A trapped particle with a non-parabolic dispersion

(a) A particle in three dimensions has the energy K + 4r², with ħ = 1 and K = 2p⁸ + 16p⁶, where p is the size of its momentum. Enclose its lowest level, written 4E₀.
(b) Enclose its lowest level with angular momentum ℓ = 1, written 4E₀. The rest is as in (a).
(c) Enclose its lowest level with angular momentum ℓ = 3, written 4E₀. The rest is as in (a).

Bounds are rounded outwards (lower ones down, upper ones up). Gaps and percentages come from the rounded numbers as printed.

(a) In momentum space the trap acts as the kinetic energy and K as the potential. Renaming p as r and dividing by 4 gives H = −∇² + V. Here V = r⁸/2 + 4r⁶. The ground state has no node, so work among radial states. Here ∇²ψ = ψ″ + 2ψ′/r, with weight r².

For real W(r), integrating ‖ψ′ + Wψ‖² by parts gives H = A†A + U, with A = d/dr + W and U = V + div W − W², where div W = W′ + 2W/r (it is enough to treat ψ that vanish near r = 0). As A†A ≥ 0, E₀ ≥ inf U, and a number lies under U if the difference can be written with no negative term.

With W = ar, U = r⁸/2 + 4r⁶ − a²r² + 3a, and inf U is largest near a = 2.34. For W = 2r,
  div W = 6 and W² = 4r²
  U = r⁸/2 + 4r⁶ − 4r² + 6
  U − 9/2 = r⁸/2 + 4r⁶ − 4r² + 3/2 = (r² − 3/5)²(r⁴/2 + 23r²/5 + 97/225) + (2209/450)(r² − 123/235)² ≥ 0
so E₀ ≥ 9/2 = 4.5.

With W = br³ + ar, U = r⁸/2 + (4 − b²)r⁶ − 2abr⁴ + (5b − a²)r² + 3a, and inf U is largest near a = 2.01 and b = 1.25. For W = 4r³/3 + 2r,
  div W = 20r²/3 + 6 and W² = 16r⁶/9 + 16r⁴/3 + 4r²
  U = r⁸/2 + 20r⁶/9 − 16r⁴/3 + 8r²/3 + 6
  U − 6 = r⁸/2 + 20r⁶/9 − 16r⁴/3 + 8r²/3 = r²(r² − 1)²(r²/2 + 37/24) + (121/72)r²(r² − 9/11)² ≥ 0
so E₀ ≥ 6.

Upper bound. The mean energy of any trial state is at least E₀. The state ψ = e^(−ar²/2) has ⟨rⁿ⁺²⟩/⟨rⁿ⟩ = (n + 3)/(2a), and kinetic energy 3a/2. So ⟨H⟩ = 3a/2 + 945/(32a⁴) + 105/(2a³), which has a minimum near a = 3.37, and a = 3 gives E₀ ≤ 9/2 + 35/96 + 35/18 = 1961/288 < 6.81.

A more flexible state does better. Take ψ = (1 + 5r²/2)φ with φ = e^(−5r²/2), so that ψ′/φ = −25r³/2. Averaging over the normalized φ², ⟨rⁿ⁺²⟩/⟨rⁿ⟩ = (n + 3)/10, so ⟨r²⟩ = 3/10, ⟨r⁴⟩ = 3/20, ⟨r⁶⟩ = 21/200, ⟨r⁸⟩ = 189/2000, ⟨r¹⁰⟩ = 2079/20000 and ⟨r¹²⟩ = 27027/200000. Then
  norm = ⟨25r⁴/4 + 5r² + 1⟩ = 15/16 + 3/2 + 1 = 55/16
  kinetic = ⟨625r⁶/4⟩ = 525/32
  potential = ⟨25r¹²/8 + 55r¹⁰/2 + 41r⁸/2 + 4r⁶⟩ = 27027/64000 + 22869/8000 + 7749/4000 + 21/50 = 360843/64000
and E₀ ≤ (525/32 + 360843/64000)/(55/16) < 6.42.

So 6.00 ≤ E₀ ≤ 6.42, a gap of 6.6% of the zero-point energy. Numerically (uncertified) E₀ ≈ 6.342. On the same scale the lower bounds 4.50 and 6.00 miss it by 29% and 5.4%, and the upper bounds 6.81 and 6.42 by 7.4% and 1.2%.

(b) Here V = r⁸/2 + 4r⁶. Writing ψ = rYf(r), with Y a spherical harmonic, makes f a radial function in 5 dimensions, with ∇²f = f″ + 4f′/r and weight r⁴.

For real W(r), integrating ‖f′ + Wf‖² by parts gives H = A†A + U, with A = d/dr + W and U = V + div W − W², where div W = W′ + 4W/r (it is enough to treat f that vanish near r = 0).

With W = ar, U = r⁸/2 + 4r⁶ − a²r² + 5a, and inf U is largest near a = 3.04. For W = 3r,
  div W = 15 and W² = 9r²
  U = r⁸/2 + 4r⁶ − 9r² + 15
  U − 10 = r⁸/2 + 4r⁶ − 9r² + 5 = r²(r² − 3/4)²(r²/2 + 19/4) + (219/32)(r² − 249/292)² + 877/37376 ≥ 0
so E₀ ≥ 10.

With W = br² + a, U = r⁸/2 + 4r⁶ − b²r⁴ − 2abr² + 6br − a² + 4a/r, and inf U is largest near a = 0.590 and b = 3.01. For W = 3r² + 3/5,
  div W = 18r + 12/(5r) and W² = 9r⁴ + 18r²/5 + 9/25
  U = r⁸/2 + 4r⁶ − 9r⁴ − 18r²/5 + 18r − 9/25 + 12/(5r)
  r(U − 1781/150) = r⁹/2 + 4r⁷ − 9r⁵ − 18r³/5 + 18r² − 367r/30 + 12/5 = (r − 1)²[(1/2)r⁵(r + 1)² + (r − 1/2)²(74r³/15 + 74r²/5 + 283r/15 + 669/160) + (375/32)(r − 17/50)²] + r⁷/15 ≥ 0
so E₀ ≥ 1781/150 > 11.87.

Upper bound. The state f = e^(−ar²/2) has ⟨rⁿ⁺²⟩/⟨rⁿ⟩ = (n + 5)/(2a), and kinetic energy 5a/2. So ⟨H⟩ = 5a/2 + 3465/(32a⁴) + 315/(2a³), which has a minimum near a = 3.91, and a = 4 gives E₀ ≤ 10 + 3465/8192 + 315/128 = 105545/8192 < 12.89.

So 11.87 ≤ E₀ ≤ 12.89, a gap of 8.2% of the height above the bottom of the well. Numerically (uncertified) E₀ ≈ 12.410. On the same scale the lower bounds 10.00 and 11.87 miss it by 19% and 4.4%, and the upper by 3.9%.

(c) Here V = r⁸/2 + 4r⁶. Writing ψ = r³Yf(r), with Y a spherical harmonic, makes f a radial function in 9 dimensions, with ∇²f = f″ + 8f′/r and weight r⁸.

For real W(r), integrating ‖f′ + Wf‖² by parts gives H = A†A + U, with A = d/dr + W and U = V + div W − W², where div W = W′ + 8W/r (it is enough to treat f that vanish near r = 0).

With W = ar, U = r⁸/2 + 4r⁶ − a²r² + 9a, and inf U is largest near a = 4.11. For W = 4r,
  div W = 36 and W² = 16r²
  U = r⁸/2 + 4r⁶ − 16r² + 36
  U − 195/8 = r⁸/2 + 4r⁶ − 16r² + 93/8 = (r² − 1)²(r⁴/2 + 5r² + 3/2) + 8(r² − 9/8)² ≥ 0
so E₀ ≥ 195/8 > 24.3.

Upper bound. The state f = e^(−ar²/2) has ⟨rⁿ⁺²⟩/⟨rⁿ⟩ = (n + 9)/(2a), and kinetic energy 9a/2. So ⟨H⟩ = 9a/2 + 19305/(32a⁴) + 1287/(2a³), which has a minimum near a = 4.82, and a = 9/2 gives E₀ ≤ 81/4 + 715/486 + 572/81 = 27977/972 < 28.8.

So 24.3 ≤ E₀ ≤ 28.8, a gap of 16% of the height above the bottom of the well. Numerically (uncertified) E₀ ≈ 27.85. On the same scale the lower bound misses it by 13%, and the upper by 3.4%.